# A lower bound from local energies: one C–H σ bond and one Ge–C π bond of germene

Germene (CH₄Ge, SMILES C=[GeH2]). Bond lengths in Å: C–Ge 1.80; C–H4 1.08. We keep 4 electrons in 4 atom-centred combinations of RHF/def2-SVP orbitals, and freeze the other 38. They are 1 = sp(C→H4), 2 = s(H4), 3 = p(C), 4 = p(Ge). Only the Coulomb integrals (pp|qq) and the larger exchange integrals (pq|pq) are kept, and the mean field of the others is included in h. Off-diagonal elements of h that are smaller than 30 millihartree are dropped.

H = Σ h_pq E_pq + ½ Σ (pq|rs) (E_pq E_rs − δ_qr E_ps), where E_pq = a†_p↑ a_q↑ + a†_p↓ a_q↓. It is defined by these rounded integrals, in units of 5 millihartree, with h_pq = h_qp and (pq|rs) = (qp|rs) = (rs|pq). Any others are zero.
h11 = −364, h22 = −286, h33 = −322, h44 = −190, h12 = −82, h34 = −18
(11|11) = 161, (11|22) = 101, (11|33) = 117, (11|44) = 48, (22|22) = 161, (22|33) = 74, (22|44) = 38, (33|33) = 116, (33|44) = 50, (44|44) = 74
(13|13) = 12

Proved bounds are rounded outwards, and the gaps between them come from the printed numbers. Means, estimates and other approximate numbers below are rounded one at a time, so a list of them can miss its exact total in the last digit, and one that shows as zero may just be small. The bounds and gains that are used to compare choices come from unrounded coefficients, so a proof with rounded ones can differ from them. Choices that are combined are tuned again together, so their gains do not simply add.

The aim is to bound the lowest energy E with two up and two down electrons from below, using only a guess at the sizes of the ground state's amplitudes.

## A trial state

For an upper bound use a Gutzwiller state ψ. Start from the determinant with these molecular orbitals, given as unnormalized combinations of orbitals 1 to 4:
two electrons in each of (20, 17, 0, 0) and (0, 0, 20, 17)
Expand it in occupations of the original orbitals, and multiply each term by g_p for every doubly occupied p, with g = (0.8, 0.85, 0.55, 0.55).
Let z1 be the number of electrons in orbital 1 minus one, m1 its up electrons minus its down electrons, and so on. Summing exactly over the determinants of ψ gives, after rounding,
⟨z⟩ ≈ (0.11, −0.11, 0.08, −0.08)
⟨z²⟩ ≈ (0.41, 0.41, 0.24, 0.24)
The off-diagonal elements of h contribute −190.55 to its energy and the rest of H −708.34, both rounded up, so E ≤ −898.89.

## One square for each pair of determinants

Choose any positive number u_I for each determinant I. If H connects I and J by the element t, take the vector v = u_J |I⟩ ± u_I |J⟩, with the sign of t. The nonnegative operator |t| v v†/(u_I u_J) has that same element, and has |t| u_J/u_I and |t| u_I/u_J on its diagonal. Subtracting one of these for every such pair leaves a diagonal operator, with the values
e_I = H_II − Σ_J |H_IJ| u_J/u_I, summed over J ≠ I.
So E is at least the lowest of these local energies, which is Barta's inequality. The off-diagonal elements of H are the h_pq, for an electron that moves between p and q, and the exchange integrals (pq|pq), for two opposite spins that change places or a pair that moves. Measure the local energies from −746, the lowest H_II, and write a determinant by what each orbital holds.

Taking every u = 1 gives Gershgorin's bound.

The lowest local energies are those of these determinants, and of any with the same sum:
|↑↓↑↓⟩: 0 − 2·82 − 2·18 = −200
|↑↓↓↑⟩: 12 − 2·82 − 2·18 − 12 = −200
|20↑↓⟩: 35 − 2·82 − 2·18 = −165
So E ≥ −746 − 200 = −946. The mean local energy, weighted by u², is about −74.00.
That mean is the energy of u itself when the signs are ignored, so no choice of u can give a bound above it.

## Improving the guess

Raising u for a determinant raises its own local energy and lowers its neighbours'. So u should grow where the local energy is lowest. Take u to be a product of factors g^f, like a Jastrow factor, where each f is a simple function of the occupations. These are the families to try:
- each orbital's charge: z1, z2, z3, z4
- Gutzwiller factors: z1², z2², z3², z4²
- spins across the strong hops: m1 m2
- charges across the strong hops: z1 z2
- both ends of a strong hop charged: z1² z2²
- other pairs of charges: z1 z3, z1 z4, z2 z3, z3 z4
- other coupled spins: m1 m3, m3 m4
A family is promising if it accounts for much of the variation in the local energy. So each round shows the share of its variance, weighted by u², that a least-squares fit gains from the family. But the bound depends only on the lowest local energies, so a family helps only if it tells those determinants from their neighbours. The last column is the lowest local energy with that family added, when all the g are tuned to make it highest (computed, not proved). We take the best by that column, for up to four rounds. After each choice we tune the g with a preference for values near 1, round them, and then adjust them in steps of 0.01 to raise the bound. That preference, as well as the rounding, can leave the bound below the value in the table.

## Round 1

| family | share of the variance | lowest local energy |
| --- | --- | --- |
| each orbital's charge | 8% | −200.0 |
| Gutzwiller factors | 18% | −175.5 |
| spins across the strong hops | 41% | −183.4 |
| charges across the strong hops | 24% | −183.4 |
| both ends of a strong hop charged | 0% | −183.4 |
| other pairs of charges | 49% | −185.4 |
| other coupled spins | 36% | −182.8 |

Take Gutzwiller factors. Tuning, rounding and adjusting the g gives
u = 0.95^(z1²) · 0.95^(z2²) · 0.87^(z3²) · 0.88^(z4²)

The lowest local energies are those of these determinants, and of any with the same sum, where the ratios are shown rounded:
|↑↓↑↓⟩: 0 − 164·0.9025 − 36·0.7656 ≈ −175.57
|↑↓↓↑⟩: 12 − 164·0.9025 − 36·0.7656 − 12·1.0000 ≈ −175.57
|2002⟩: 65 − 164·1.1080 − 36·1.3062 − 12·1.0000 ≈ −175.74
So E ≥ −746 − 175.74 = −921.74. The mean local energy, weighted by u², is about −79.92.

## Round 2

| family | share of the variance | lowest local energy |
| --- | --- | --- |
| each orbital's charge | 8% | −168.1 |
| spins across the strong hops | 44% | −175.5 |
| charges across the strong hops | 49% | −171.6 |
| both ends of a strong hop charged | 17% | −175.5 |
| other pairs of charges | 51% | −168.9 |
| other coupled spins | 45% | −172.5 |

Take each orbital's charge. Tuning, rounding and adjusting the g gives
u = 0.93^(z1²) · 0.92^(z2²) · 0.87^(z3²) · 0.87^(z4²) · 1.03^(z1) · 0.94^(z2) · 1.01^(z3) · 1.03^(z4)

The lowest local energies are those of these determinants, and of any with the same sum, where the ratios are shown rounded:
|↑↓↑↓⟩: 0 − 82·0.93752 − 82·0.78084 − 18·0.77189 − 18·0.74220 ≈ −168.16
|↑↓↓↑⟩: 12 − 82·0.93752 − 82·0.78084 − 18·0.77189 − 18·0.74220 − 12·1.00000 ≈ −168.16
|2002⟩: 65 − 164·1.06664 − 36·1.29552 − 12·0.96154 ≈ −168.11
So E ≥ −746 − 168.16 = −914.16. The mean local energy, weighted by u², is about −82.44.

## Round 3

| family | share of the variance | lowest local energy |
| --- | --- | --- |
| spins across the strong hops | 47% | −168.1 |
| charges across the strong hops | 54% | −164.1 |
| both ends of a strong hop charged | 19% | −168.1 |
| other pairs of charges | 56% | −156.9 |
| other coupled spins | 47% | −164.9 |

Take other pairs of charges. Tuning, rounding and adjusting the g gives
u = 0.91^(z1²) · 0.91^(z2²) · 0.65^(z3²) · 0.65^(z4²) · 1.01^(z1) · 0.87^(z2) · 1.15^(z3) · 1.02^(z4) · 1.55^(z1 z3) · 1.31^(z1 z4) · 1.31^(z2 z3) · 0.75^(z3 z4)

The lowest local energies are those of these determinants, and of any with the same sum, where the ratios are shown rounded:
|↑↓↑↓⟩: 0 − 82·0.96136 − 82·0.71331 − 18·0.63513 − 18·0.49965 ≈ −157.75
|↑↓↓↑⟩: 12 − 82·0.96136 − 82·0.71331 − 12·1.00000 − 18·0.63513 − 18·0.49965 ≈ −157.75
|0220⟩: 103 − 164·1.2662 − 36·1.4221 − 12·0.1473 ≈ −157.62
So E ≥ −746 − 157.75 = −903.75. The mean local energy, weighted by u², is about −104.10.

## Round 4

| family | share of the variance | lowest local energy |
| --- | --- | --- |
| spins across the strong hops | 49% | −156.9 |
| charges across the strong hops | 0% | −156.9 |
| both ends of a strong hop charged | 1% | −156.9 |
| other coupled spins | 49% | −153.8 |

Take other coupled spins. Tuning, rounding and adjusting the g gives
u = 0.92^(z1²) · 0.91^(z2²) · 0.98^(z3²) · 0.98^(z4²) · 1.01^(z1) · 0.87^(z2) · 1.14^(z3) · 1.01^(z4) · 1.39^(z1 z3) · 1.24^(z1 z4) · 1.24^(z2 z3) · 0.59^(z3 z4) · 1.03^(m1 m3) · 0.35^(m3 m4)

The lowest local energies are those of these determinants, and of any with the same sum, where the ratios are shown rounded:
|↑↓↑↓⟩: 0 − 82·0.94361 − 82·0.70015 − 18·0.62433 − 18·0.49006 ≈ −154.85
|↑↓20⟩: 39 − 82·0.87862 − 82·0.79773 − 18·1.60172 − 18·1.50977 ≈ −154.47
|0220⟩: 103 − 164·1.25356 − 36·1.40579 − 12·0.11557 ≈ −154.58
So E ≥ −746 − 154.85 = −900.85. The mean local energy, weighted by u², is about −140.68.

## Where the slack is

The bound is about 1.96 below the upper bound. In ψ the squares account for 0.80 of that, and local energies above the lowest for 1.15. Rounding accounts for the remaining 0.01. A perfect u would give about −899.52 (computed, not proved), which is the lowest energy if every off-diagonal element of H is made negative. That is E itself, to these digits, so the fermions' signs cost nothing here.

## Result

So −900.85 ≤ E ≤ −898.89 is proved for this Hamiltonian. The window is 1.96 wide (about 9.8 millihartree). Diagonalizing in floating point gives E ≈ −899.52, which isn't part of the proof.

# The same method for 5 electrons in 5 orbitals of HC≡C···H···CH=CH₂ with H1 1.06 Å from C2 and 2.37 Å from C5

The reacting complex HC≡C···H···CH=CH₂, with H1 1.06 Å from C2 and 2.37 Å from C5, in a straight line. Bond lengths in Å: C5–C6 1.32. We keep 5 electrons in 5 atom-centred combinations of ROHF/6-31G orbitals of the doublet, and freeze the other 24. They are 1 = s(H1), 2 = sp(C2→H1), 3 = p(C5), 4 = p(C6), 5 = sp(C5). Only the Coulomb integrals (pp|qq) and the larger exchange integrals (pq|pq) are kept, and the mean field of the others is included in h.

H = Σ h_pq E_pq + ½ Σ (pq|rs) (E_pq E_rs − δ_qr E_ps), where E_pq = a†_p↑ a_q↑ + a†_p↓ a_q↓. It is defined by these rounded integrals, in units of 10 millihartree, with h_pq = h_qp and (pq|rs) = (qp|rs) = (rs|pq). Any others are zero.
h11 = −151, h22 = −156, h33 = −160, h44 = −131, h55 = −171, h12 = −46, h15 = −10, h25 = 5, h34 = −15
(11|11) = 86, (11|22) = 52, (11|33) = 23, (11|44) = 16, (11|55) = 28, (22|22) = 84, (22|33) = 17, (22|44) = 13, (22|55) = 19, (33|33) = 61, (33|44) = 33, (33|55) = 53, (44|44) = 61, (44|55) = 31, (55|55) = 60
(35|35) = 4

The aim is to bound the lowest energy E with three up and two down electrons from below, using only a guess at the sizes of the ground state's amplitudes.

## A trial state

For an upper bound use a Gutzwiller state ψ. Start from the determinant with these molecular orbitals, given as unnormalized combinations of orbitals 1 to 5:
two electrons in each of (37, 50, 0, 0, 3) and (0, 0, 49, 50, 0)
one up electron in (2, −3, 0, 0, 25)
Expand it in occupations of the original orbitals, and multiply each term by g_p for every doubly occupied p, with g = (0.9, 0.75, 0.65, 0.65, 0.65).
Summing exactly over the determinants of ψ gives, after rounding,
⟨z⟩ ≈ (−0.17, 0.18, −0.01, 0.01, −0.01)
⟨z²⟩ ≈ (0.43, 0.43, 0.30, 0.30, 0.02)
The off-diagonal elements of h contribute −118.48 to its energy and the rest of H −467.07, both rounded up, so E ≤ −585.55.

## One square for each pair of determinants

The off-diagonal elements of H are the h_pq, for an electron that moves between p and q, and the exchange integrals (pq|pq), for two opposite spins that change places or a pair that moves. Measure the local energies from −488, the lowest H_II, and write a determinant by what each orbital holds.

Taking every u = 1 gives Gershgorin's bound.

The lowest local energies are those of these determinants, and of any with the same sum:
|↓↑↑↓↑⟩: 0 − 2·46 − 2·15 − 2·10 = −142
|↑↓↑↓↑⟩: 0 − 2·46 − 2·15 − 2·5 = −132
|↓↑↓↑↑⟩: 4 − 2·46 − 2·15 − 2·10 − 4 = −142
So E ≥ −488 − 142 = −630. The mean local energy, weighted by u², is about −39.96.

## Improving the guess

Take u to be a product of factors g^f, like a Jastrow factor, where each f is a simple function of the occupations. These are the families to try:
- each orbital's charge: z1, z2, z3, z4, z5
- Gutzwiller factors: z1², z2², z3², z4², z5²
- each orbital's spin: m1, m2, m3, m4, m5
- spins across the strong hops: m1 m2, m3 m4
- charges across the strong hops: z1 z2, z3 z4
- both ends of a strong hop charged: z1² z2², z3² z4²
- other pairs of charges: z1 z3, z1 z5, z2 z5, z3 z5, z4 z5
- other coupled spins: m1 m5, m2 m5, m3 m5
The last column is the lowest local energy with that family added, when all the g are tuned to make it highest (computed, not proved).

## Round 1

| family | share of the variance | lowest local energy |
| --- | --- | --- |
| each orbital's charge | 6% | −142.0 |
| Gutzwiller factors | 19% | −122.1 |
| each orbital's spin | 2% | −130.4 |
| spins across the strong hops | 25% | −125.2 |
| charges across the strong hops | 39% | −126.2 |
| both ends of a strong hop charged | 3% | −126.2 |
| other pairs of charges | 24% | −127.8 |
| other coupled spins | 0% | −137.1 |

Take Gutzwiller factors. Tuning, rounding and adjusting the g gives
u = 1.1^(z1²) · 0.84^(z2²) · 1.14^(z3²) · 0.56^(z4²) · 0.82^(z5²)

The lowest local energies are those of these determinants, and of any with the same sum, where the ratios are shown rounded:
|↓↑↑↓↑⟩: 0 − 92·0.9240 − 30·0.6384 − 20·0.9020 ≈ −122.20
|↓↑↓↑↑⟩: 4 − 92·0.9240 − 30·0.6384 − 20·0.9020 − 4·1.0000 ≈ −122.20
|02↑02⟩: 30 − 92·1.0823 − 15·2.0357 − 20·1.1086 ≈ −122.28
So E ≥ −488 − 122.28 = −610.28. The mean local energy, weighted by u², is about −44.17.

## Round 2

| family | share of the variance | lowest local energy |
| --- | --- | --- |
| each orbital's charge | 7% | −111.6 |
| each orbital's spin | 3% | −117.8 |
| spins across the strong hops | 20% | −114.4 |
| charges across the strong hops | 57% | −114.1 |
| both ends of a strong hop charged | 10% | −113.2 |
| other pairs of charges | 28% | −112.6 |
| other coupled spins | 0% | −114.6 |

Take each orbital's charge. Tuning, rounding and adjusting the g gives
u = 1.16^(z1²) · 0.72^(z2²) · 1.09^(z3²) · 0.57^(z4²) · 0.62^(z5²) · 0.88^(z1) · 1.08^(z2) · 0.96^(z3) · 1.1^(z5)

The lowest local energies are those of these determinants, and of any with the same sum, where the ratios are shown rounded:
|↓↑↑↓↑⟩: 0 − 46·1.0250 − 46·0.6805 − 15·0.6472 − 10·0.8990 − 15·0.5964 − 10·0.5754 ≈ −111.85
|↓↑↓↑↑⟩: 4 − 46·1.0250 − 46·0.6805 − 15·0.6472 − 10·0.8990 − 15·0.5964 − 10·0.5754 − 4·1.0000 ≈ −111.85
|02↑02⟩: 30 − 92·0.9756 − 15·1.9920 − 20·1.1123 ≈ −111.88
So E ≥ −488 − 111.89 = −599.89. The mean local energy, weighted by u², is about −45.95.

## Round 3

| family | share of the variance | lowest local energy |
| --- | --- | --- |
| each orbital's spin | 3% | −107.4 |
| spins across the strong hops | 21% | −105.2 |
| charges across the strong hops | 53% | −105.3 |
| both ends of a strong hop charged | 10% | −104.6 |
| other pairs of charges | 20% | −103.8 |
| other coupled spins | 0% | −105.2 |

Take other pairs of charges. Tuning, rounding and adjusting the g gives
u = 0.94^(z1²) · 0.89^(z2²) · 0.96^(z3²) · 0.65^(z4²) · 0.6^(z5²) · 0.96^(z1) · 1.18^(z2) · 0.88^(z3) · 0.91^(z4) · 1.1^(z5) · 0.98^(z1 z3) · 1.71^(z1 z5) · 1.85^(z2 z5) · 0.67^(z3 z5) · 0.81^(z4 z5)

The lowest local energies are those of these determinants, and of any with the same sum, where the ratios are shown rounded:
|↓↑↑↓↑⟩: 0 − 46·1.0283 − 46·0.6806 − 15·0.6453 − 15·0.6034 − 10·0.3779 − 10·0.2878 ≈ −104.00
|02↑↓↑⟩: 9 − 92·0.9725 − 15·0.6324 − 15·0.6157 − 10·0.3011 − 5·0.3675 ≈ −104.04
|02↓↑↑⟩: 13 − 92·0.9725 − 15·0.6324 − 15·0.6157 − 4·1.0000 − 10·0.3011 − 5·0.3675 ≈ −104.04
So E ≥ −488 − 104.04 = −592.04. The mean local energy, weighted by u², is about −43.79.

## Round 4

| family | share of the variance | lowest local energy |
| --- | --- | --- |
| each orbital's spin | 5% | −100.7 |
| spins across the strong hops | 23% | −101.6 |
| charges across the strong hops | 27% | −103.5 |
| both ends of a strong hop charged | 9% | −102.9 |
| other coupled spins | 1% | −101.2 |

Take each orbital's spin. Tuning, rounding and adjusting the g gives
u = 0.93^(z1²) · 0.91^(z2²) · 1.02^(z3²) · 0.62^(z4²) · 0.74^(z5²) · 0.88^(z1) · 1.08^(z2) · 0.98^(z3) · 1.01^(z4) · 1.08^(z5) · 0.98^(z1 z3) · 1.63^(z1 z5) · 1.75^(z2 z5) · 0.62^(z3 z5) · 0.77^(z4 z5) · 0.86^(m1) · 0.87^(m2) · 0.97^(m3) · 0.92^(m4) · 1.5^(m5)

The lowest local energies are those of these determinants, and of any with the same sum, where the ratios are shown rounded:
|↓↑02↑⟩: 28 − 46·1.00617 − 46·0.69556 − 15·1.61770 − 15·1.45522 − 10·0.36158 − 10·0.16206 ≈ −101.61
|02↑02⟩: 30 − 46·0.9072 − 46·0.8865 − 15·1.9572 − 10·1.4811 − 10·0.4868 ≈ −101.55
|0↑202⟩: 67 − 10·4.0968 − 46·0.7194 − 15·2.0913 − 15·1.8812 − 5·4.2921 − 10·1.3467 ≈ −101.58
So E ≥ −488 − 101.61 = −589.61. The mean local energy, weighted by u², is about −48.01.

## Where the slack is

The bound is about 4.06 below the upper bound. In ψ the squares account for 2.89 of that, and local energies above the lowest for 1.16. Rounding accounts for the remaining 0.01. A perfect u would give about −587.41 (computed, not proved), which is the lowest energy if every off-diagonal element of H is made negative. The rest of the way to E is the price of ignoring the signs, which can't all be favourable around every loop of moves.

## Result

So −589.61 ≤ E ≤ −585.55 is proved for this Hamiltonian. The window is 4.06 wide (about 41 millihartree). Diagonalizing in floating point gives E ≈ −585.97, which isn't part of the proof.